Raising a lower bound a few operators at a time: 4 electrons in 4 orbitals of phenylacetylene with its C2–C3 bond stretched to 1.65 Å

Phenylacetylene (C₈H₆, SMILES C#Cc1ccccc1, with its heavy atoms numbered from the left), with its C2–C3 bond stretched from 1.42 to 1.65 Å. Bond lengths in Å: C3–C4, C5–C6, C6–C7, C3–C8 1.39; C7–C8 1.38. We keep 4 electrons in 4 localized RHF/6-31G orbitals, and freeze the other 50. Filled in the mean field: 1 = π(C4–C3–C8), 2 = π(C6–C7–C8). Empty: 3 = π*(C3–C8–C7), 4 = π*(C5–C6–C7).

Let a_p and b_p remove an up and a down electron from orbital p, and E_pq = a_p†a_q + b_p†b_q. Then H = Σ h_pq E_pq + ½ Σ (pq|rs) (E_pq E_rs − δ_qr E_ps) is defined by these rounded integrals, with h_pq = h_qp and (pq|rs) = (qp|rs) = (rs|pq). Any others are set to zero. That can drop small repulsion integrals, apart from their mean field, which we add to h. With that and the rounding, this H is only a model of the active space. Energies are in millihartree.
h11 = −1284, h22 = −1273, h33 = −971, h44 = −788, h12 = −87, h13 = 15, h14 = 22, h23 = 21, h24 = −54, h34 = 29
(11|11) = 391, (11|22) = 254, (11|33) = 343, (11|44) = 234, (22|22) = 389, (22|33) = 349, (22|44) = 345, (33|33) = 435, (33|44) = 272, (44|44) = 435
(12|12) = 29, (13|13) = 67, (14|14) = 25, (23|23) = 70, (24|24) = 68, (34|34) = 35
(11|12) = 16, (11|13) = 38, (11|14) = −41, (11|23) = −39, (11|24) = 5, (11|34) = −25, (22|12) = 16, (22|13) = −39, (22|14) = 20, (22|23) = 34, (22|24) = 35, (22|34) = 52, (33|12) = 51, (33|13) = −38, (33|14) = −21, (33|23) = −38, (33|24) = 45, (33|34) = 21, (44|12) = −24, (44|13) = −6, (44|14) = 44, (44|23) = 44, (44|24) = −39, (44|34) = 21
(12|13) = −24, (12|14) = −9, (12|23) = −25, (12|24) = 20, (12|34) = 5, (13|14) = −18, (13|23) = 20, (13|24) = −10, (13|34) = −22, (14|23) = 13, (14|24) = −17, (14|34) = 11, (23|24) = 19, (23|34) = 28, (24|34) = 27

E₀ is the lowest energy of this finite-basis H for N↑ = 2 up and N↓ = 2 down electrons. Write u_p = a_p†a_p and d_p = b_p†b_p for the occupations. ⟨H⟩ is linear in the moments, the expectation values of normal-ordered products, which make up the reduced density matrices (RDMs). As H is real, we can take the state to be real, so that a product and its adjoint have the same moment. We also average every state over exchanging up and down, so that ⟨d1⟩ = ⟨u1⟩ and so on. Minimizing ⟨H⟩ over all values of the moments that meet a chosen set of necessary conditions is a semidefinite program, and gives a lower bound (the variational 2-RDM method, or bootstrap).

The N-representability conditions that we impose are:
- Sum rules: ⟨(N↑ − 2)X⟩ = ⟨(N↓ − 2)X⟩ = 0, where X is 1, a_p†a_q or b_p†b_q.
- Box bounds: a product of occupations has a moment between 0 and 1, and any other moment is within ±0.5.
- ⟨A†A⟩ ≥ 0 for each single operator A that is a product of one or two creators or annihilators.
- The square O†O has ⟨O†O⟩ ≥ 0 for every real combination O of the operators in a chosen basis, so that their moment matrix ⟨A†B⟩ is positive semidefinite. It has a block for each way of changing N↑ and N↓, up to exchanging them: a†a (with b†b and 1), a†b, aa, ba, a†a†, a†b†, a and a†. Complete blocks give the P (pair), Q (hole pair) and G (particle–hole) conditions.

This H is small enough to diagonalize, so we do that first. To make a trial state, we take the main kets of the exact lowest state, and optimize and round their amplitudes. This trial state, which we don't normalize, gives an upper bound. In its kets, pq creates the singlet pair a_p†b_q† + a_q†b_p†, and pp creates a_p†b_p†.
ψ = 500|11 22⟩ − 38|22 33⟩ − 36|11 44⟩ − 33|11 33⟩ + 17|22 34⟩ − 15|12 44⟩ + 14|12 33⟩ − 14|22 44⟩ − 12|11 34⟩ − 10|14 23⟩ + 6|33 44⟩ − 5|13 22⟩ + 4|13 24⟩ + 4|14 22⟩
Its energy is U ≈ −3397.596, and its correlation energy, counted from its first ket, is 22. The orbitals hold 1.98, 1.97, 0.03 and 0.02 electrons. By the gap we mean U minus the lower bound, and by a gain or loss a rise or fall of the lower bound. We also solve with complete blocks beforehand, and use that bound and E₀ to judge our progress and decide when to stop.

We start with these operators in the basis:
Complete blocks: aa, ba, a†a†
The bound is then −3562.2.

At each step we look for single operators or small groups that would rule out the current minimizer, and shortlist them, mainly by cheap estimates that use ψ. We try each candidate by solving again, and keep the one that raises the bound most per operator. Those that we show or work through are picked afterwards: the winner, and a sample that favours large gains and violations. Choices are made before rounding, and ties or very near ties are broken arbitrarily. Gains, losses and computed bounds follow from the rounded gaps, so a very small gain or loss shows as zero. Moments, matrix entries, weights and other diagnostics are each rounded from unrounded values, so they can disagree in the last digits, or show as zero when small. Numbers are computed in floating point unless they are called proved. Proved bounds are rounded outwards, and the windows between them come from the printed numbers, as do percentages. By the minimizer we mean the optimal moments, taken near their analytic centre if they aren't unique.

The dual solution is a certificate: it writes ⟨H⟩ as the bound plus nonnegative terms, such as weighted squares. A term's slack is its value in ψ, so the slacks add up to the gap and show where the bound, or ψ, falls short. In a tight certificate, an operator's square can therefore have a large weight only if the operator nearly annihilates ψ. A certificate's split into squares isn't unique, so squares that we quote in different places can come from different splits.

Step 1. The gap is 164.6. We try 22 candidates, and show 12.
Terms with most slack, taking at most one from each block: the square of b3a2 + b2a3 + 0.97 b3a1 + 0.97 b1a3 + … with weight 46 has 42; 68(0.5 + ⟨a1†b1†b2a2⟩) has 34; 23(0.5 + ⟨a1†b2†b1a2⟩) has 11.
(a) The minimizer has ⟨a1†b1†b2a2⟩ = −0.5 (0.01 in ψ; coefficient 58 in ⟨H⟩, counting every term with this moment), ⟨u1⟩ = 0.93, ⟨u2⟩ = 0.94, ⟨u1d1⟩ = 0.86 and ⟨u2d2⟩ = 0.88. For O = a1†b1† + a2†b2†,
⟨O†O⟩ = [1 − 2⟨u1⟩ + ⟨u1d1⟩] + [1 − 2⟨u2⟩ + ⟨u2d2⟩] + 2⟨a1†b1†b2a2⟩ = 0.00 + 0.00 − 1.00 = −1.00, against 0.03 in ψ.
Adding a1†b1† and a2†b2† gains 34.2.
(b) The minimizer has ⟨a1†b2†b1a2⟩ = −0.5 (0.00 in ψ; coefficient 58 in ⟨H⟩) and ⟨u1d2⟩ = 0.90. For O = a1†b2† + a2†b1†,
⟨O†O⟩ = 2[1 − ⟨u1⟩ − ⟨u2⟩ + ⟨u1d2⟩] + 2⟨a1†b2†b1a2⟩ = 0.06 − 1.00 = −0.94, against 0.007 in ψ.
Adding a1†b2† and a2†b1† gains 10.8.
(c) For O = a1†b2 − a2†b1,
⟨O†O⟩ = [⟨u2⟩ − ⟨u1d2⟩] + [⟨u1⟩ − ⟨u1d2⟩] + 2⟨a1†b1†b2a2⟩ = 0.04 + 0.03 − 1.00 = −0.93, against 0.031 in ψ.
Adding a1†b2 and a2†b1 gains 32.8.
Gains from other candidates: a1†a2, a2†a1 and b2†b1 → 43.7; a1†a2 and b1†b2 → 10.5; a1†a2 and b2†b1 → 32.2; a2†a1 and b1†b2 → 32.2; a2†a1 and b2†b1 → 10.8; a1†b1 and a1†b4 → 14.0; a1†b1 and a2†b2 → 9.8; a1†b1† and a1†b3† → 20.3; a1†b1† and a4†b1† → 15.3.
We keep a1†b1† and a2†b2†. Since a2†b2† puts an electron into the nearly full π(C6–C7–C8), it nearly annihilates ψ, and its square averages to only 0.011 there. The new certificate has a2†b2† in the square of a2†b2† + 0.43 a1†b1†, with weight 80.

In tables, O combines the new operators, and perhaps some already in the basis, so that its square has a negative average at the minimizer.

Step 2. The gap is 130.4. We try 22 candidates, and show 10.
Slack in each block or other part of the certificate, leaving out any that rounds to zero: box bounds 12, single operators 1, aa 5, ba 105, a†a† 5, a†b† 2.
The off-diagonal moments that lower the minimizer's energy most, relative to ψ, are ⟨a1†b2†b1a2⟩ = −0.5 (0.00 in ψ; coefficient 58 in ⟨H⟩), ⟨d2a1†a3⟩ = 0.17 (−0.01 in ψ; coefficient −156 in ⟨H⟩), ⟨d1a1†a4⟩ = 0.16 (0.01 in ψ; coefficient −164 in ⟨H⟩) and ⟨d2a2†a3⟩ = −0.15 (0.00 in ψ; coefficient 136 in ⟨H⟩).
The minimizer has ⟨d1a1†a4⟩ = 0.16 (0.01 in ψ; coefficient −164 in ⟨H⟩), ⟨u1d1⟩ = 0.87 (0.99 in ψ), ⟨u1⟩ = 0.933, ⟨u4⟩ = 0.05, ⟨u1d4⟩ = 0.05 and ⟨a1†a4⟩ = 0.02. For O = a1†b1† − 0.8 a4†b1†,
⟨O†O⟩ = [1 − 2⟨u1⟩ + ⟨u1d1⟩] + 0.64[1 − ⟨u1⟩ − ⟨u4⟩ + ⟨u1d4⟩] − 1.6[⟨d1a1†a4⟩ − ⟨a1†a4⟩] = 0.004 + 0.043 − 0.224 = −0.177, against 0.014 in ψ.
Adding a4†b1† gains 16.3.
Other candidates:
add | O | ⟨O†O⟩ | in ψ | gain
a2†a1, b2†b1 | a2†a1 + b2†b1 | −1.0 | 0.03 | 11.2
a1†b1, a2†b1, a2†b2 | a1†b1 − a2†b2 + 0.6 a2†b1 | −1.3 | 0.01 | 11.6
a1†b1, a2†b2 | a1†b1 − a2†b2 | −0.87 | 0.009 | 10.3
a1†b2†, a2†b1† | a1†b2† + a2†b1† | −0.91 | 0.007 | 12.2
a1†b3† | a1†b1† + 0.9 a1†b3† | −0.24 | 0.010 | 16.4
a2†b3† | a2†b2† + 0.8 a2†b3† | −0.17 | 0.015 | 15.2
a2†b4† | a2†b2† + 0.9 a2†b4† | −0.14 | 0.016 | 4.7
a3†b1† | a1†b1† + 0.9 a3†b1† | −0.24 | 0.010 | 16.4
a3†b2† | a2†b2† + 0.8 a3†b2† | −0.17 | 0.015 | 15.2
We keep a1†b3†, which puts a pair into π(C4–C3–C8) and π*(C3–C8–C7). Since a1†b3† puts an electron into the nearly full π(C4–C3–C8), it nearly annihilates ψ, and its square averages to only 0.0038 there. The new certificate has a1†b3† in the square of a1†b1† + 0.86 a1†b3† − 0.2 a2†b2†, with weight 125, and its cross terms with a1†b3† supply −43 of the coefficient −100 of ⟨a1†b3†b2a2⟩ in ⟨H⟩.

Step 3. The gap is 114.0. We try 22 candidates, and show 12.
Terms with most slack: the square of b3a1 + b1a3 − 0.86 b4a2 − 0.86 b2a4 + … with weight 55 has 35; 28(0.5 + ⟨a1†b2†b1a2⟩) has 14.
(a) The minimizer has ⟨d1a1†a2⟩ = 0.32 (0.00 in ψ; coefficient 64 in ⟨H⟩), ⟨a1†b2†b1a2⟩ = −0.5 (0.00 in ψ; coefficient 58 in ⟨H⟩), ⟨u1⟩ = 0.93, ⟨u2⟩ = 0.95, ⟨u1d1⟩ = 0.87, ⟨u1d2⟩ = 0.93 and ⟨a1†a2⟩ = 0.01. For O = a1†b2† + a2†b1† − 0.9 a1†b1†,
⟨O†O⟩ = 2[1 − ⟨u1⟩ − ⟨u2⟩ + ⟨u1d2⟩] + 0.81[1 − 2⟨u1⟩ + ⟨u1d1⟩] + 2⟨a1†b2†b1a2⟩ − 3.6[⟨d1a1†a2⟩ − ⟨a1†a2⟩] = 0.10 + 0.01 − 1.00 − 1.12 = −2.01, against 0.01 in ψ.
Adding a1†b2† and a2†b1† gains 36.0, and separately they gain 13.0 and 3.4.
(b) The minimizer has ⟨d2a2†a3⟩ = −0.19 (0.00 in ψ; coefficient 136 in ⟨H⟩), ⟨u2⟩ = 0.953, ⟨u3⟩ = 0.06, ⟨u2d2⟩ = 0.91, ⟨u2d3⟩ = 0.06 and ⟨a2†a3⟩ = −0.04. For O = a2†b2† + 0.9 a3†b2†,
⟨O†O⟩ = [1 − 2⟨u2⟩ + ⟨u2d2⟩] + 0.81[1 − ⟨u2⟩ − ⟨u3⟩ + ⟨u2d3⟩] + 1.8[⟨d2a2†a3⟩ − ⟨a2†a3⟩] = 0.00 + 0.04 − 0.27 = −0.23, against 0.017 in ψ.
Adding a3†b2† gains 19.6.
Gains from other candidates: a2†a1 and b2†b1 → 14.0; a1†b1, a2†b1 and a2†b2 → 17.3; a1†b1 and a2†b2 → 12.7; a1†b2† → 13.0; a1†b4† → 18.8; a2†b3† → 15.9; a2†b4† → 2.2; a4†b1† → 17.5; a4†b2† → 2.1; a4†b4† → 3.1.
We keep a3†b2†, which puts a pair into π(C6–C7–C8) and π*(C3–C8–C7).

Step 4. The gap is 94.4. We try 22 candidates, and show 11.
Slack by part: box bounds 16, aa 5, ba 64, a†a† 5, a†b† 4.
(a) The minimizer has ⟨d1a1†a4⟩ = 0.19 (0.01 in ψ; coefficient −164 in ⟨H⟩), ⟨u1⟩ = 0.949, ⟨u4⟩ = 0.06, ⟨u1d1⟩ = 0.91, ⟨u1d4⟩ = 0.06 and ⟨a1†a4⟩ = 0.06. For O = a1†b1† − 0.8 a1†b4†,
⟨O†O⟩ = [1 − 2⟨u1⟩ + ⟨u1d1⟩] + 0.64[1 − ⟨u1⟩ − ⟨u4⟩ + ⟨u1d4⟩] − 1.6[⟨d1a1†a4⟩ − ⟨a1†a4⟩] = 0.012 + 0.033 − 0.208 = −0.163, against 0.014 in ψ.
Adding a1†b4† gains 14.1.
(b) The minimizer has ⟨d2a2†a4⟩ = −0.076 (0.00 in ψ; coefficient 140 in ⟨H⟩), ⟨u4⟩ = 0.058 (0.01 in ψ), ⟨u2d2⟩ = 0.93 (0.98 in ψ), ⟨u2⟩ = 0.951, ⟨u2d4⟩ = 0.023 and ⟨a2†a4⟩ = −0.013. For O = a4†b2† + 0.9 a2†b2†,
⟨O†O⟩ = [1 − ⟨u2⟩ − ⟨u4⟩ + ⟨u2d4⟩] + 0.81[1 − 2⟨u2⟩ + ⟨u2d2⟩] + 1.8[⟨d2a2†a4⟩ − ⟨a2†a4⟩] = 0.014 + 0.023 − 0.113 = −0.076, against 0.015 in ψ.
Adding a4†b2† gains 2.2.
(c) The minimizer has ⟨a1†b2†b1a2⟩ = −0.5 (0.00 in ψ; coefficient 58 in ⟨H⟩) and ⟨u1d2⟩ = 0.93. For O = a1†b2† + a2†b1†,
⟨O†O⟩ = 2[1 − ⟨u1⟩ − ⟨u2⟩ + ⟨u1d2⟩] + 2⟨a1†b2†b1a2⟩ = 0.06 − 1.00 = −0.94, against 0.007 in ψ.
Adding a1†b2† and a2†b1† gains 32.0, and separately they gain 1.0 and 6.5.
Gains from other candidates: a1†a2 and b1†b2 → 16.8; a2†a1 and b2†b1 → 16.9; a2†a4 and b1†b2 → 3.1; a1†b1 and a1†b4 → 5.5; a1†b1 and a2†b2 → 16.4; a2†b1 and a2†b4 → 7.3; a1†b2† → 1.0; a4†b4† → 2.5.
We keep a1†b2† and a2†b1†.

Step 5. The gap is 62.4. We try 23 candidates, and show 8.
(a) The minimizer has ⟨d1a1†a4⟩ = 0.19 (0.01 in ψ; coefficient −164 in ⟨H⟩), ⟨u1⟩ = 0.935, ⟨u4⟩ = 0.08, ⟨u1d1⟩ = 0.89, ⟨u1d4⟩ = 0.06 and ⟨a1†a4⟩ = 0.03. For O = a1†b1† − 0.9 a4†b1†,
⟨O†O⟩ = [1 − 2⟨u1⟩ + ⟨u1d1⟩] + 0.81[1 − ⟨u1⟩ − ⟨u4⟩ + ⟨u1d4⟩] − 1.8[⟨d1a1†a4⟩ − ⟨a1†a4⟩] = 0.02 + 0.04 − 0.29 = −0.23, against 0.015 in ψ.
Adding a4†b1† gains 25.0.
(b) The minimizer has ⟨a1†b4†b2a2⟩ = −0.13 (0.00 in ψ; coefficient 80 in ⟨H⟩), ⟨u2⟩ = 0.95, ⟨u1u2⟩ = 0.91 and ⟨u2u4⟩ = 0.03. For O = a1†a2 + b2†b4,
⟨O†O⟩ = [⟨u2⟩ − ⟨u1u2⟩] + [⟨u4⟩ − ⟨u2u4⟩] + 2⟨a1†b4†b2a2⟩ = 0.040 + 0.050 − 0.260 = −0.170, against 0.019 in ψ.
Adding a1†a2 and b2†b4 gains 2.0.
Gains from other candidates: a1†a4, d1 and d2 → 11.9; a1†b2 and a2†b4 → 2.4; a2†b1 and a2†b4 → 14.3; a1†b4† → 23.6; a3†b3† → 5.9; a4†b2† → 22.4.
We keep a4†b1†, which puts a pair into π(C4–C3–C8) and π*(C5–C6–C7).

Step 6. The gap is 37.4. We try 22 candidates, and show 10.
Slack by part: single operators 0.9, aa 4.9, ba 22.5, a†a† 4.9, a†b† 4.2.
Terms with most slack: the square of b3a3 + 0.68 b4a4 + 0.25 b2a2 + 0.22 b1a1 + … with weight 280 has 9; the square of a4a3 − 0.19 a2a1 − 0.18 a3a2 − 0.13 a4a1 + … with weight 119 has 3.2; the square of a1†a2† − 0.19 a3†a4† − 0.18 a1†a4† − 0.13 a2†a3† + … with weight 119 has 3.2.
Off the diagonal, the energy is lowered most by ⟨a1†a2†a4a3⟩ = 0.18 (0.03 in ψ; coefficient −92 in ⟨H⟩), ⟨a2†b2†b4a4⟩ = −0.16 (−0.07 in ψ; coefficient 136 in ⟨H⟩) and ⟨a1†b2†b4a2⟩ = −0.12 (0.00 in ψ; coefficient 80 in ⟨H⟩).
The minimizer has ⟨a1†b2†b4a2⟩ = −0.12 (0.00 in ψ; coefficient 80 in ⟨H⟩), ⟨u1⟩ = 0.95, ⟨u2⟩ = 0.96, ⟨u4⟩ = 0.04, ⟨u1d2⟩ = 0.95 and ⟨u2d4⟩ = 0.02. For O = a4†b2† + 0.9 a2†b1†,
⟨O†O⟩ = [1 − ⟨u2⟩ − ⟨u4⟩ + ⟨u2d4⟩] + 0.81[1 − ⟨u1⟩ − ⟨u2⟩ + ⟨u1d2⟩] + 1.8⟨a1†b2†b4a2⟩ = 0.020 + 0.032 − 0.216 = −0.164, against 0.008 in ψ.
Adding a4†b2† gains 5.2.
Other candidates:
add | O | ⟨O†O⟩ | in ψ | gain
a2†a3, a4†a1, b3†b2 | a2†a3 + 0.2 a4†a1 + 0.1 b3†b2 | −0.016 | 0.032 | 2.1
a2†a4, b2†b1 | b2†b1 + 0.9 a2†a4 | −0.18 | 0.019 | 3.4
a3†a4, b4†b3 | a3†a4 − b4†b3 | −0.041 | 0.013 | 1.7
a1†b4, a2†b2 | a1†b4 − a2†b2 | −0.19 | 0.006 | 3.2
a1†b4† | a1†b1† − 0.9 a1†b4† + 0.6 a1†b3† − 0.6 a4†b1† | −0.033 | 0.013 | 1.5
a2†b4† | a2†b4† + 0.9 a1†b2† | −0.17 | 0.008 | 6.3
a3†b1† | a1†b1† + 0.9 a3†b1† − 0.7 a4†b1† + 0.6 a1†b3† | −0.032 | 0.0077 | 2.7
a3†b3† | a1†b1† + a2†b2† + 0.3 a3†b3† | −0.075 | 0.035 | 5.4
a4†b3† | a1†b1† − 0.9 a4†b1† + 0.5 a2†b1† − 0.1 a4†b3† | −0.011 | 0.020 | 0.7
We keep a2†b4†, which puts a pair into π(C6–C7–C8) and π*(C5–C6–C7).

Step 7. The gap is 31.1. We try 22 candidates, and show 6.
The minimizer has ⟨a1†b1†b2a2⟩ = −0.022 (0.005 in ψ; coefficient 58 in ⟨H⟩) and ⟨u1d1⟩ = 0.94 (0.99 in ψ). For A = a1†b1†, B = a2†b2†, C = a3†b3† and D = a4†b4†,
⟨A†A⟩ = 1 − 2⟨u1⟩ + ⟨u1d1⟩ = 0.017
⟨A†B⟩ = ⟨a1†b1†b2a2⟩ = −0.022, ⟨B†B⟩ = 1 − 2⟨u2⟩ + ⟨u2d2⟩ = 0.028
⟨A†C⟩ = ⟨a1†b1†b3a3⟩ = −0.13, ⟨B†C⟩ = ⟨a2†b2†b3a3⟩ = −0.12, ⟨C†C⟩ = 1 − 2⟨u3⟩ + ⟨u3d3⟩ = 0.96
⟨A†D⟩ = ⟨a1†b1†b4a4⟩ = −0.06, ⟨B†D⟩ = ⟨a2†b2†b4a4⟩ = −0.15, ⟨C†D⟩ = ⟨a3†b3†b4a4⟩ = 0.02, ⟨D†D⟩ = 1 − 2⟨u4⟩ + ⟨u4d4⟩ = 0.96
So O = A + B + 0.2C + 0.2D has ⟨O†O⟩ = −0.10, against 0.014 in ψ.
Adding a3†b3† and a4†b4† gains 7.7, and separately they gain 4.6 and 3.7.
Other candidates:
add | O | ⟨O†O⟩ | in ψ | gain
a3†a4, b4†b3 | a3†a4 − b4†b3 | −0.041 | 0.013 | 2.1
a4†a2, b2†b4, b3†b1 | b2†b4 + 0.2 a4†a2 − 0.2 b3†b1 | −0.021 | 0.047 | 3.0
a4†a3, b3†b4 | a4†a3 − b3†b4 | −0.041 | 0.013 | 2.1
a3†b3† | a1†b1† + 0.8 a2†b2† + 0.2 a3†b3† | −0.051 | 0.013 | 4.6
a4†b4† | a2†b2† + 0.9 a1†b1† + 0.2 a4†b4† | −0.043 | 0.028 | 3.7
We keep a3†b3†, which puts a pair into π*(C3–C8–C7).

Step 8. The gap is 26.52. We try 22 candidates, and show 10.
Off the diagonal, the energy is lowered most by ⟨a1†a2†a4a3⟩ = 0.17 (0.03 in ψ; coefficient −92 in ⟨H⟩), ⟨a2†b2†b4a4⟩ = −0.14 (−0.07 in ψ; coefficient 136 in ⟨H⟩), ⟨a2†b2†b3a3⟩ = −0.11 (−0.06 in ψ; coefficient 140 in ⟨H⟩) and ⟨a1†b1†b3a3⟩ = −0.11 (−0.07 in ψ; coefficient 134 in ⟨H⟩).
add | O | ⟨O†O⟩ | in ψ | gain
a1†a3, a4†a2, b2†b4 | a1†a3 − 0.8 b2†b4 − 0.3 a4†a2 | −0.031 | 0.058 | 2.02
a2†a1, b1†b2 | a2†a1 − 0.9 b1†b2 | −0.011 | 0.012 | 0.25
a3†a4, b4†b3 | a3†a4 − b4†b3 | −0.040 | 0.013 | 2.32
a4†a2, b2†b4, b3†b1 | b2†b4 − 0.2 b3†b1 + 0.1 a4†a2 | −0.018 | 0.031 | 3.06
a4†a3, b3†b4 | a4†a3 − b3†b4 | −0.040 | 0.013 | 2.32
a3†b4, a4†b3 | a3†b4 + a4†b3 | −0.026 | 0.011 | 1.14
a1†b4† | a1†b4† + a4†b1† − 0.6 a1†b1† + 0.6 a2†b2† | −0.015 | 0.023 | 0.45
a2†b3† | a2†b3† + 0.8 a2†b2† + 0.7 a3†b2† + 0.7 a4†b1† + 0.1 a3†b3† | −0.012 | 0.014 | 0.39
a4†b3† | a1†b1† + 0.3 a2†b1† + 0.13 a3†b3† − 0.1 a4†b3† | −0.0034 | 0.0071 | 0.61
a4†b4† | a2†b2† + 0.7 a1†b1† + 0.2 a3†b3† + 0.2 a4†b4† | −0.029 | 0.018 | 3.08
We keep a4†b4†, which puts a pair into π*(C5–C6–C7). To see why a2†b2† and a4†b4† go together, note that a2†b2†|11 44⟩ = a4†b4†|11 22⟩. These kets have amplitudes −36 and 500 in ψ, so they cancel in a2†b2† + 0.072 a4†b4†. Its square averages to 0.0054 in ψ, against 0.011 for a2†b2† alone. The new certificate has a4†b4† in the square of a2†b2† + 0.74 a3†b2† + 0.43 a1†b1† + 0.17 a4†b4† + …, with weight 125, and its cross terms with a4†b4† supply 42 of the coefficient 136 of ⟨a2†b2†b4a4⟩ in ⟨H⟩.

Step 9. The gap is 23.44. We try 22 candidates, and show 9.
(a) The minimizer has ⟨a1†b1†b4a3⟩ = 0.09 (0.03 in ψ; coefficient −72 in ⟨H⟩) and ⟨u1d1⟩ = 0.967 (0.985 in ψ). For A = a1†b1†, B = a2†b2†, C = a2†b1† and D = a3†b4†,
⟨A†A⟩ = 1 − 2⟨u1⟩ + ⟨u1d1⟩ = 0.021
⟨A†B⟩ = ⟨a1†b1†b2a2⟩ = 0.0160, ⟨B†B⟩ = 1 − 2⟨u2⟩ + ⟨u2d2⟩ = 0.026
⟨A†C⟩ = −⟨a1†a2⟩ + ⟨d1a1†a2⟩ = 0.002, ⟨B†C⟩ = −⟨a1†a2⟩ + ⟨d2a1†a2⟩ = −0.002, ⟨C†C⟩ = 1 − ⟨u1⟩ − ⟨u2⟩ + ⟨u1d2⟩ = 0.026
⟨A†D⟩ = ⟨a1†b1†b4a3⟩ = 0.090, ⟨B†D⟩ = ⟨a2†b2†b4a3⟩ = −0.060, ⟨C†D⟩ = ⟨a1†b2†b3a4⟩ = −0.087, ⟨D†D⟩ = 1 − ⟨u3⟩ − ⟨u4⟩ + ⟨u3d4⟩ = 0.97
So O = A − 0.8B − 0.5C − 0.2D has ⟨O†O⟩ = −0.019, against 0.021 in ψ.
Adding a3†b4† gains 1.76.
(b) The minimizer has ⟨u1d1⟩ = 0.967 (0.985 in ψ) and ⟨a1†b1†b2a2⟩ = 0.016 (0.005 in ψ; coefficient 58 in ⟨H⟩). For A = a1†b1†, B = a2†b2† and C = a4†b3†,
⟨A†A⟩ = 1 − 2⟨u1⟩ + ⟨u1d1⟩ = 0.021
⟨A†B⟩ = ⟨a1†b1†b2a2⟩ = 0.0160, ⟨B†B⟩ = 1 − 2⟨u2⟩ + ⟨u2d2⟩ = 0.026
⟨A†C⟩ = ⟨a1†b1†b4a3⟩ = 0.090, ⟨B†C⟩ = ⟨a2†b2†b4a3⟩ = −0.060, ⟨C†C⟩ = 1 − ⟨u3⟩ − ⟨u4⟩ + ⟨u3d4⟩ = 0.97
So O = A − 0.8B − 0.14C has ⟨O†O⟩ = −0.0076, against 0.012 in ψ.
Adding a4†b3† gains 1.75.
Gains from other candidates: a1†a2 and b2†b1 → 1.85; a2†a4, a3†a1 and b4†b2 → 2.44; a2†a4, b1†b3 and b4†b2 → 1.54; a4†a3 and b3†b4 → 1.75; a3†b4 and a4†b3 → 1.20; a1†b4† → 0.36; a3†b4† and a4†b3† → 1.84.
We keep a3†b4†, which puts a pair into π*(C3–C8–C7) and π*(C5–C6–C7). The new certificate has a3†b4† in the square of a1†b1† − 0.64 a2†b2† − 0.43 a2†b1† − 0.16 a3†b4† + …, with weight 143, and its cross terms with a3†b4† supply −46 of the coefficient −72 of ⟨a1†b1†b4a3⟩ in ⟨H⟩.

Step 10. The gap is 21.68. We try 22 candidates, and show 9.
Terms with most slack: the square of a4a3 − 0.16 a2a1 − 0.11 a3a2 + 0.05 a4a2 + … with weight 147 has 2.4; the square of a1†a2† − 0.16 a3†a4† − 0.11 a1†a4† − 0.05 a1†a3† + … with weight 147 has 2.4; the square of a3†b2† − 0.57 a2†b1† − 0.48 a2†b4† + 0.45 a1†b1† + … with weight 126 has 2.3.
(a) The minimizer has ⟨a1†a2†a4a3⟩ = 0.15 (0.03 in ψ; coefficient −92 in ⟨H⟩). For A = a1†a3, B = b2†b4, C = a4†a2 and D = b3†b1,
⟨A†A⟩ = ⟨u3⟩ − ⟨u1u3⟩ = 0.025
⟨A†B⟩ = ⟨a1†b4†b2a3⟩ = 0.000, ⟨B†B⟩ = ⟨u4⟩ − ⟨u2u4⟩ = 0.025
⟨A†C⟩ = ⟨a1†a2†a4a3⟩ = 0.15, ⟨B†C⟩ = ⟨a2†b2†b4a4⟩ = −0.12, ⟨C†C⟩ = ⟨u2⟩ − ⟨u2u4⟩ = 0.97
⟨A†D⟩ = ⟨a1†b1†b3a3⟩ = −0.11, ⟨B†D⟩ = ⟨a1†a2†a4a3⟩ = 0.15, ⟨C†D⟩ = ⟨a1†b4†b2a3⟩ = 0.00, ⟨D†D⟩ = ⟨u1⟩ − ⟨u1u3⟩ = 0.97
So O = A − B − 0.3C + 0.3D has ⟨O†O⟩ = −0.093, against 0.081 in ψ.
Adding a1†a3, a4†a2, b2†b4 and b3†b1 gains 7.18.
(b) The minimizer has ⟨u3u4⟩ = 0.024 (0.001 in ψ), ⟨a3†b4†b3a4⟩ = −0.013 (0.001 in ψ; coefficient 70 in ⟨H⟩) and ⟨u4⟩ = 0.026. For O = a3†a4 + b3†b4,
⟨O†O⟩ = 2[⟨u4⟩ − ⟨u3u4⟩] + 2⟨a3†b4†b3a4⟩ = 0.004 − 0.026 = −0.022, against 0.022 in ψ.
Adding a3†a4 and b3†b4 gains 0.60.
(c) The minimizer has ⟨u3⟩ = 0.026 (0.015 in ψ) and ⟨u2d3⟩ = 0.000 (0.009 in ψ). For A = a3†b2† and B = a3†b1†,
⟨A†A⟩ = 1 − ⟨u2⟩ − ⟨u3⟩ + ⟨u2d3⟩ = 0.00025
⟨A†B⟩ = −⟨a1†a2⟩ + ⟨d3a1†a2⟩ = −0.00116, ⟨B†B⟩ = 1 − ⟨u1⟩ − ⟨u3⟩ + ⟨u1d3⟩ = 0.0014
So O = A + 0.6B has ⟨O†O⟩ = −0.00064, against 0.0045 in ψ.
Adding a3†b1† gains 0.22.
Gains from other candidates: a1†a3, a4†a2 and b2†b4 → 1.78; a1†a4, a3†a2, b1†b4 and b3†b2 → 2.99; a4†a3 and b3†b4 → 1.32; a1†b3, a2†b4, a3†b1 and a4†b2 → 1.43; a1†b4† → 0.19; a4†b3† → 0.08.
We keep a1†a3, a4†a2, b2†b4 and b3†b1. Note that b2†b4|11 44⟩ = a4†a2|11 22⟩. These kets have amplitudes −36 and 500 in ψ, so they cancel in b2†b4 + 0.072 a4†a2. Its square averages to 0.0023 in ψ, against 0.0075 for b2†b4 alone. The new certificate has a4†a2 in the square of b2†b4 − 0.88 a1†a3 − 0.16 b3†b1 + 0.15 a4†a2, with weight 140, and its cross terms with a4†a2 supply −38 of the coefficient −92 of ⟨a1†a2†a4a3⟩ in ⟨H⟩.

Step 11. The gap is 14.50. We try 38 candidates, and show 12.
(a) The minimizer has ⟨a1†a4†a3a2⟩ = −0.012 (0.000 in ψ; coefficient 60 in ⟨H⟩) and ⟨a1†a2†a4a3⟩ = 0.08 (0.03 in ψ; coefficient −92 in ⟨H⟩). For A = b2†b4, B = b1†b3, C = a4†a2 and D = b3†b1,
⟨A†A⟩ = ⟨u4⟩ − ⟨u2u4⟩ = 0.0204
⟨A†B⟩ = −⟨a1†a4†a3a2⟩ = 0.0123, ⟨B†B⟩ = ⟨u3⟩ − ⟨u1u3⟩ = 0.024
⟨A†C⟩ = ⟨a2†b2†b4a4⟩ = −0.076, ⟨B†C⟩ = ⟨a1†b2†b4a3⟩ = 0.070, ⟨C†C⟩ = ⟨u2⟩ − ⟨u2u4⟩ = 0.98
⟨A†D⟩ = ⟨a1†a2†a4a3⟩ = 0.084, ⟨B†D⟩ = 0, ⟨C†D⟩ = ⟨a1†b4†b2a3⟩ = −0.01, ⟨D†D⟩ = ⟨u1⟩ − ⟨u1u3⟩ = 0.97
So O = A − 0.7B + 0.1C − 0.1D has ⟨O†O⟩ = −0.0072, against 0.010 in ψ.
Adding b1†b3 gains 1.12.
(b) The minimizer has ⟨u1⟩ = 0.974 (0.988 in ψ), ⟨a1†b1†b2a2⟩ = 0.0103 (0.005 in ψ; coefficient 58 in ⟨H⟩), ⟨u2⟩ = 0.979 (0.987 in ψ) and ⟨u1d2⟩ = 0.9714. For O = a2†b1 + 0.8 a1†b2,
⟨O†O⟩ = [⟨u1⟩ − ⟨u1d2⟩] + 0.64[⟨u2⟩ − ⟨u1d2⟩] − 1.6⟨a1†b1†b2a2⟩ = 0.0026 + 0.0049 − 0.0165 = −0.0090, against 0.0089 in ψ.
Adding a1†b2 and a2†b1 gains 0.25.
(c) The minimizer has ⟨u3⟩ = 0.025 (0.015 in ψ) and ⟨a1†a2⟩ = 0.004 (−0.001 in ψ; coefficient −348 in ⟨H⟩). For A = a1†b3† and B = a2†b3†,
⟨A†A⟩ = 1 − ⟨u1⟩ − ⟨u3⟩ + ⟨u1d3⟩ = 0.0019
⟨A†B⟩ = −⟨a1†a2⟩ + ⟨d3a1†a2⟩ = −0.0048, ⟨B†B⟩ = 1 − ⟨u2⟩ − ⟨u3⟩ + ⟨u2d3⟩ = 0.0014
So O = A + B has ⟨O†O⟩ = −0.0063, against 0.0039 in ψ.
Adding a2†b3† gains 0.75.
Gains from other candidates: a1†a4 → 0.13; a2†a4 → 1.21; a2†a4 and b4†b2 → 1.60; a4†a1 → 0.39; b1†b3 and b4†b2 → 1.65; b3†b2 → 0.24; b4†b1 → 0.46; a1†b4† → 0.76; a4†b2† → 0.17.
We keep a2†a4, which moves an electron from π*(C5–C6–C7) to π(C6–C7–C8). The new certificate has a2†a4 in the square of b2†b4 − 0.92 a1†a3 + 0.39 a2†a4 − 0.18 b3†b1 + …, with weight 141, and its cross terms with a2†a4 supply −19 of the coefficient −40 of ⟨a1†b2†b4a3⟩ in ⟨H⟩.

Step 12. The gap is 13.29. We try 38 candidates.
Off the diagonal, the energy is lowered most by ⟨a2†b2†b3a3⟩ = −0.11 (−0.06 in ψ; coefficient 140 in ⟨H⟩), ⟨a1†a2†a4a3⟩ = 0.08 (0.03 in ψ; coefficient −92 in ⟨H⟩) and ⟨a1†b2†b3a4⟩ = −0.09 (−0.02 in ψ; coefficient 52 in ⟨H⟩).
As a check, we then solve for each operator not yet in block a†a, with these gains: the constant → 0.00; u1 → 0.00; a1†a2 → 0.00; a1†a4 → 0.35; a2†a1 → 0.00; u2 → 0.00; a2†a3 → 0.55; a3†a1 → 0.49; a3†a2 → 0.17; u3 → 0.07; a3†a4 → 0.08; a4†a1 → 0.42; a4†a3 → 0.00; u4 → 0.04; d1 → 0.00; b1†b2 → 0.02; b1†b3 → 0.15; b1†b4 → 0.19; b2†b1 → 0.06; d2 → 0.00; b2†b3 → 0.13; b3†b2 → 0.12; d3 → 0.08; b3†b4 → 0.07; b4†b1 → 0.22; b4†b2 → 0.39; b4†b3 → 0.00; d4 → 0.01.
And for each not yet in block a†b†: a1†b4† → 0.84; a2†b3† → 0.81; a3†b1† → 0.68; a4†b2† → 0.30; a4†b3† → 0.39.
The best of these is also the best of our candidates. We keep a1†b4†, which puts a pair into π(C4–C3–C8) and π*(C5–C6–C7). The new certificate has a1†b4† in the square of a3†b2† − 0.62 a1†b3† + 0.53 a2†b2† + 0.5 a1†b4† − 0.44 a1†b1† + 0.05 a4†b4† + …, with weight 169, and its cross terms with a1†b4† supply 66 of the coefficient 88 of ⟨a1†a4⟩ in ⟨H⟩.

Step 13. The gap is 12.45. We try 38 candidates, and show 12.
(a) The minimizer has ⟨d2a1†a2⟩ = 0.0047 (−0.001 in ψ; coefficient 64 in ⟨H⟩), ⟨u2⟩ = 0.979 (0.987 in ψ), ⟨u1⟩ = 0.978 (0.988 in ψ), ⟨u1d2⟩ = 0.975, ⟨u2d2⟩ = 0.979, ⟨a1†a2⟩ = 0.003 and ⟨a1†b1†b2a2⟩ = 0.007. For O = a1†b2 + a2†b2 + 0.9 a2†b1,
⟨O†O⟩ = [⟨u2⟩ − ⟨u1d2⟩] + [⟨u2⟩ − ⟨u2d2⟩] + 0.81[⟨u1⟩ − ⟨u1d2⟩] − 2⟨d2a1†a2⟩ − 1.8⟨a1†b1†b2a2⟩ + 1.8[⟨a1†a2⟩ − ⟨d2a1†a2⟩] = 0.0040 + 0.0000 + 0.0024 − 0.0094 − 0.0126 − 0.0031 = −0.0187, against 0.014 in ψ.
Adding a1†b2, a2†b1 and a2†b2 gains 0.58.
(b) The minimizer has ⟨a1†a2†a4a3⟩ = 0.07 (0.03 in ψ; coefficient −92 in ⟨H⟩) and ⟨a2†b2†b3a3⟩ = −0.11 (−0.06 in ψ; coefficient 140 in ⟨H⟩). For A = a2†a3, B = b1†b4, C = b3†b2 and D = a4†a1,
⟨A†A⟩ = ⟨u3⟩ − ⟨u2u3⟩ = 0.017
⟨A†B⟩ = ⟨a1†b3†b2a4⟩ = −0.0006, ⟨B†B⟩ = ⟨u4⟩ − ⟨u1u4⟩ = 0.019
⟨A†C⟩ = ⟨a2†b2†b3a3⟩ = −0.107, ⟨B†C⟩ = −⟨a1†a2†a4a3⟩ = −0.074, ⟨C†C⟩ = ⟨u2⟩ − ⟨u2u3⟩ = 0.98
⟨A†D⟩ = −⟨a1†a2†a4a3⟩ = −0.074, ⟨B†D⟩ = ⟨a1†b1†b4a4⟩ = −0.061, ⟨C†D⟩ = ⟨a1†b3†b2a4⟩ = 0.00, ⟨D†D⟩ = ⟨u1⟩ − ⟨u1u4⟩ = 0.97
So O = A + 0.7B + 0.2C + 0.1D has ⟨O†O⟩ = −0.012, against 0.019 in ψ.
Adding a2†a3, a4†a1, b1†b4 and b3†b2 gains 2.36.
Gains from other candidates: a1†a4 → 0.45; a2†a3 → 0.33; a2†a3, a4†a1 and b3†b2 → 1.75; a3†a1 → 0.50; a4†a1 → 0.46; b3†b2 → 0.13; d3 → 0.09; b4†b2 → 0.50; a2†b3† → 0.20; a4†b3† → 0.16.
We keep a2†a3, a4†a1, b1†b4 and b3†b2. The new certificate has a4†a1 in the square of a1†a3 − 0.82 b2†b4 + 0.63 a2†a3 + 0.08 a4†a1 + …, with weight 131, and its cross terms with a4†a1 supply −17 of the coefficient −68 of ⟨a1†b2†b4a4⟩ in ⟨H⟩.

Step 14. The gap is 10.09. We try 33 candidates, and show 7.
Slack by part: single operators 0.3, a†a 0.5, aa 0.8, ba 3.8, a†a† 0.8, a†b† 3.9.
Terms with most slack: the square of a1†b1† − 0.92 a2†b2† − 0.68 a2†b1† + 0.41 a1†b3† + … with weight 127 has 2.1; the square of b3a1 − b1a3 + 0.87 b4a2 − 0.87 b2a4 + … with weight 17 has 0.9; the square of a4a2 − 0.52 a4a1 − 0.23 a3a1 + 0.13 a4a3 + … with weight 150 has 0.6.
add | O | ⟨O†O⟩ | in ψ | gain
a1†a4 | a1†a4 + 0.9 a2†a3 + 0.5 a2†a4 + 0.2 b3†b2 | −0.015 | 0.015 | 0.71
a1†a4, b4†b1 | a2†a3 + 0.8 a1†a4 + 0.2 b3†b2 + 0.1 b4†b1 | −0.025 | 0.018 | 1.31
a3†a2 | b1†b4 + 0.9 a2†a3 + 0.13 b3†b2 + 0.1 a3†a2 + 0.1 a4†a1 | −0.0049 | 0.014 | 0.09
b1†b2 | a2†a3 + 0.8 b1†b4 + 0.5 b1†b2 + 0.14 b3†b2 + 0.09 a4†a1 − 0.03 a4†a2 | −0.00081 | 0.010 | 0.22
b4†b2 | a1†a3 − a2†a4 + 0.14 b3†b1 − 0.1 b4†b2 | −0.0073 | 0.0051 | 0.75
d4 | a2†a3 + 0.53 b1†b4 + 0.2 d4 + 0.12 b3†b2 + 0.07 a4†a1 − 0.02 a4†a2 | −0.00011 | 0.0048 | 0.11
a3†b4, a4†b3 | a4†b3 + 0.9 a3†b4 | −0.018 | 0.010 | 0.88
We keep b4†b2, which moves an electron from π(C6–C7–C8) to π*(C5–C6–C7). Note that a2†a4|11 44⟩ = b4†b2|11 22⟩. These kets have amplitudes −36 and 500 in ψ, so they cancel in a2†a4 + 0.072 b4†b2. Its square averages to 0.0023 in ψ, against 0.0075 for a2†a4 alone. The new certificate has b4†b2 in the square of a2†a4 − 0.77 a1†a3 + 0.66 a2†a3 + 0.14 b4†b2 + …, with weight 75, and its cross terms with b4†b2 supply 21 of the coefficient 136 of ⟨a2†b2†b4a4⟩ in ⟨H⟩.

Step 15. The gap is 9.34. We try 33 candidates, and show 8.
Off the diagonal, the energy is lowered most by ⟨a1†b2†b3a4⟩ = −0.10 (−0.02 in ψ; coefficient 52 in ⟨H⟩), ⟨a2†b2†b3a3⟩ = −0.093 (−0.065 in ψ; coefficient 140 in ⟨H⟩) and ⟨a2†b2†b4a4⟩ = −0.088 (−0.071 in ψ; coefficient 136 in ⟨H⟩).
add | O | ⟨O†O⟩ | in ψ | gain
a1†a4 | a1†a4 + 0.9 a2†a3 + 0.4 a2†a4 + 0.2 b3†b2 | −0.0075 | 0.015 | 0.60
a1†a4, b4†b1 | a2†a3 + 0.8 a1†a4 + 0.2 b3†b2 + 0.1 b4†b1 | −0.019 | 0.018 | 1.08
a2†a1 | a2†a1 + 0.8 a2†a3 + 0.07 b3†b2 + 0.03 a4†a1 + 0.03 b4†b2 | −0.0014 | 0.014 | 0.06
b2†b1 | a2†a3 + 0.9 a2†a4 + 0.8 b2†b1 + 0.13 b3†b2 + 0.12 b4†b2 + 0.04 a4†a1 | −0.0012 | 0.012 | 0.15
b2†b3 | a2†a3 + 0.7 a2†a4 + 0.5 b2†b3 + 0.12 b3†b2 + 0.1 a4†a1 + 0.1 b4†b2 | −0.00093 | 0.0078 | 0.30
b4†b1 | a2†a3 − 0.3 a1†a3 + 0.1 b3†b2 + 0.1 b4†b1 + 0.05 b4†b2 | −0.0050 | 0.0080 | 0.69
a1†b1, a3†b4, a4†b3 | a4†b3 + 0.9 a3†b4 + 0.4 a1†b1 | −0.016 | 0.0081 | 0.86
a4†b3† | a1†b1† − 0.7 a2†b2† − 0.7 a2†b4† − 0.6 a1†b2† − 0.15 a4†b3† − 0.1 a3†b4† | −0.0053 | 0.014 | 0.31
We keep b4†b1, which moves an electron from π(C4–C3–C8) to π*(C5–C6–C7).

Steps 16 and 17, showing only what we keep:
step | gap | add | O | ⟨O†O⟩ | in ψ | gain
16 | 8.65 | a1†a2, b2†b1 | b2†b1 − 0.9 a1†a2 | −0.011 | 0.012 | 1.18
17 | 7.47 | a1†a4 | a1†a4 + a2†a3 + 0.9 a1†a2 − 0.8 b2†b1 + 0.1 b3†b2 + 0.1 b4†b1 | −0.0093 | 0.013 | 0.42

Step 18. The gap is 7.05. We try 43 candidates, and show 5.
Slack by part: single operators 0.1, a†a 2.1, aa 0.5, ba 1.8, a†a† 0.4, a†b† 2.2.
Gains from some candidates: u1 and d1 → 0.10; a3†a2 → 0.04; a2†b2 and a4†b3 → 0.04; a3†b1† → 0.16; a4†b3† → 0.16.
A larger group can help where its members can't. So when progress is slow, we may also add many of a block's operators at once, and repeatedly drop those that the certificate needs least. Of the groups along the way that are small enough for one step (never over 14) and keep over 15% of the gain that the pruning starts with, we take the one that gains most per operator. Blocks that are hardly violated or lack fewer than four operators are left out. A dash means that the operators added gain too little to be worth pruning, or that pruning left no such group.
block | lowest eigenvalue if complete | missing operators | gain from all | group left by pruning | its gain | per operator
a†a | −0.0075 | 19 | 0.99 | a3†a2, a4†a3, b2†b3, b3†b4 | 0.55 | 0.14
a†b | −0.028 | 16 | 2.61 | a1†b1, a1†b2, a1†b3, a1†b4, a2†b2, a2†b4, a3†b1, a3†b2, a3†b4, a4†b1, a4†b2, a4†b3, a4†b4 | 2.34 | 0.18
a†b† | −0.0030 | 4 | 0.23 | – | – | –
We keep a1†b1, a1†b2, a1†b3, a1†b4, a2†b2, a2†b4, a3†b1, a3†b2, a3†b4, a4†b1, a4†b2, a4†b3 and a4†b4.

With 39 operators added, the bound is −3402.31 and the gap is 4.71. We stop here to keep the program small.

Gains from completing one block: a†a → 2.50; a†b → 0.27; a†b† → 0.50.
Completing every block, which gives all of P, Q and G, would leave a gap of 1.297. Adding the T1 and T2 conditions as well, ⟨O†O + OO†⟩ ≥ 0 for every cubic O, would leave 0.137.

To see which of the first 17 choices still matter, we take each out of the final basis in turn:
operators | gain when added | loss if removed now
a1†b1†, a2†b2† | 34.2 | 15.74
a1†b3† | 16.4 | 9.32
a3†b2† | 19.6 | 1.89
a1†b2†, a2†b1† | 32.0 | 5.61
a4†b1† | 25.0 | 0.42
a2†b4† | 6.3 | 0.38
a3†b3† | 4.6 | 4.66
a4†b4† | 3.08 | 2.16
a3†b4† | 1.76 | 0.47
a1†a3, a4†a2, b2†b4, b3†b1 | 7.18 | 5.28
a2†a4 | 1.21 | 0.64
a1†b4† | 0.84 | 0.33
a2†a3, a4†a1, b1†b4, b3†b2 | 2.36 | 2.22
b4†b2 | 0.75 | 0.35
b4†b1 | 0.69 | 0.25
a1†a2, b2†b1 | 1.18 | 0.81
a1†a4 | 0.42 | 0.21

Call an orbital full if it holds over 1.5 electrons in ψ, empty if under 0.5, and otherwise half-full. This is what the bound loses when a whole class of operators is taken out of the basis, leaving aside the constant and any linear operators:
takes electrons from | puts them into | operators | loss
full | full | 5 | 2.42
empty | full | 9 | 14.61
full | empty | 10 | 14.48
empty | empty | 3 | 0.89
full, full | – | 5 | 6.81
empty, full | – | 12 | 223.0
empty, empty | – | 5 | 128.6
– | full, full | 5 | 24.07
– | empty, full | 9 | 15.24
– | empty, empty | 4 | 6.93

The sum-of-squares certificate for the conditions that we chose, rounded to rational numbers and verified in exact arithmetic, proves E₀ ≥ −3402.31. These are some of its main squares:
weight | operator | slack
262 | a2†b2† + 0.35 a1†b1† + 0.34 a3†b2† + 0.19 a2†b1† + … | 0.27
253 | b4a4 + 0.23 b3a3 + 0.22 b4a3 + 0.22 b3a4 + … | 0.17
162 | b3a3 − 0.27 b4a1 − 0.27 b1a4 + 0.23 b4a2 + … | 0.12
154 | a1†a3 − 0.61 b2†b4 − 0.41 a2†a4 + 0.34 a1†a2 + … | 0.47
141 | a2†a3 − 0.34 b2†b4 + 0.29 a1†a4 + 0.24 a2†a4 + … | 0.25
113 | a1†b3 − 0.73 a1†b4 + 0.32 a2†b4 + 0.26 a2†b2 + … | 0.27

With the trial state, we have proved −3402.31 ≤ E₀ ≤ −3397.59, a window of 4.72, or 21% of ψ's correlation energy. Our earlier diagonalization gave E₀ ≈ −3397.73, so the lower bound is off by 4.58 and the upper by 0.14.